Spectral gap of a quantum graph with twelve vertices and 18 wires

The wires are AB, BI, DK, EJ, FI, GJ, IL of length 1; AC, AH, BD, CE, CH, CJ, DF, EG, FG, FH, FJ of length 2. The Hamiltonian is −d²/dx², with ψ continuous and outgoing slopes that add up to zero at each vertex, so λ₁ = 0. Bound the gap λ₂. Then enclose the next levels.

Bounds are rounded outwards (lower ones down, upper ones up). Percentages and ratios come from the printed bounds.

Cutting DK or IL disconnects the graph, so rearrangement compares it only with an interval of the same length 29 (Nicaise): λ₂ ≥ π²/841 ≥ 0.0117.

From above, take ψ linear on each wire, with A = 2, B = 7, C = −5, D = 11, E = −8, F = 2, G = −6, H = 0, I = 6, J = −6, K = 12, L = 6.

wire | ℓ | ∫ψ′² | ∫ψ | ∫ψ²
AB | 1 | 25 | 9/2 | 67/3
AC | 2 | 49/2 | −3 | 38/3
AH | 2 | 2 | 2 | 8/3
BD | 2 | 8 | 18 | 494/3
BI | 1 | 1 | 13/2 | 127/3
CE | 2 | 9/2 | −13 | 86
CH | 2 | 25/2 | −5 | 50/3
CJ | 2 | 1/2 | −11 | 182/3
DF | 2 | 81/2 | 13 | 98
DK | 1 | 1 | 23/2 | 397/3
EG | 2 | 2 | −14 | 296/3
EJ | 1 | 4 | −7 | 148/3
FG | 2 | 32 | −4 | 56/3
FH | 2 | 2 | 2 | 8/3
FI | 1 | 16 | 4 | 52/3
FJ | 2 | 32 | −4 | 56/3
GJ | 1 | 0 | −6 | 36
IL | 1 | 0 | 6 | 36
all | 29 | 415/2 | 1/2 | 2747/3

With its mean removed, λ₂ ≤ (415/2)/(2747/3 − (1/2)²/29) = 72210/318649 ≤ 0.2267.

On all such functions, ∫ψ′² − 0.21∫ψ² has the diagonal (1.65, 2.22, 1.44, 1.65, 1.65, 2.37, 1.65, 1.08, 2.79, 2.58, 0.93, 0.93) and the off-diagonals −1.035 for ℓ = 1 and −0.57 for ℓ = 2. Of its pivots 1.65, 1.57, 1.16, 1.43, 1.37, 2.14, 1.26, −0.296, 4.49, 2.75, 0.138, 0.213, one is negative, so these functions' gap exceeds 0.21. The rest of a general ψ vanishes at the vertices, adds its energy without a cross term, and costs at least π²/4. By Cauchy–Schwarz, 1/λ₂ ≤ 1/0.21 + 4/π², so λ₂ ≥ 0.1935. Dividing the wires into equal elements, the same two arguments give:

length | nodes | lower | upper | width/upper | time
1 | 23 | 0.2124 | 0.2172 | 2.2% | 2 ms
1/2 | 52 | 0.2131 | 0.2143 | 0.56% | 2 ms
1/4 | 110 | 0.21327 | 0.21357 | 0.14% | 7 ms
1/8 | 226 | 0.213311 | 0.213384 | 0.034% | 40 ms

On a wire of length ℓ, a solution of energy k² is fixed by its end values, which allows an exact count. The number of levels below k² is Σ⌊kℓ/π⌋ plus the number of negative Gaussian pivots of the vertex matrix with diagonal Σ cot kℓ and off-diagonals −1/sin kℓ.

Here every kℓ is below π, so only the pivots count.

k | pivots, A to L | count
0.46187 | 3.52, 3.34, 2.39, 3.01, 2.85, 4.51, 2.60, −1.12, 7.44, 4.72, 0.203, 2.1×10⁻⁵ | 1
0.46188 | 3.52, 3.34, 2.38, 3.01, 2.85, 4.51, 2.60, −1.12, 7.44, 4.72, 0.202, −0.00049 | 2

The count alone gives 0.2133238 ≤ λ₂ ≤ 0.2133332, and its lower bound is 18 times the first one.

The same count encloses the next levels, here beside Friedlander's lower bound (nπ/58)² and the levels ((n − 1)π/29)² of an interval, which are no bound in general.

n | Friedlander | interval | lower | upper
3 | 0.0264 | 0.0469 | 0.3414 | 0.3415
4 | 0.0469 | 0.106 | 0.5652 | 0.5653
5 | 0.0733 | 0.188 | 0.6966 | 0.6968
6 | 0.105 | 0.293 | 0.9753 | 0.9754
7 | 0.143 | 0.422 | 1.209 | 1.210
8 | 0.187 | 0.575 | 1.470 | 1.471
9 | 0.237 | 0.751 | 1.586 | 1.587
10 | 0.293 | 0.951 | 1.783 | 1.785
11 | 0.355 | 1.17 | 2.467 | 2.468
12 | 0.422 | 1.42 | 2.467 | 2.468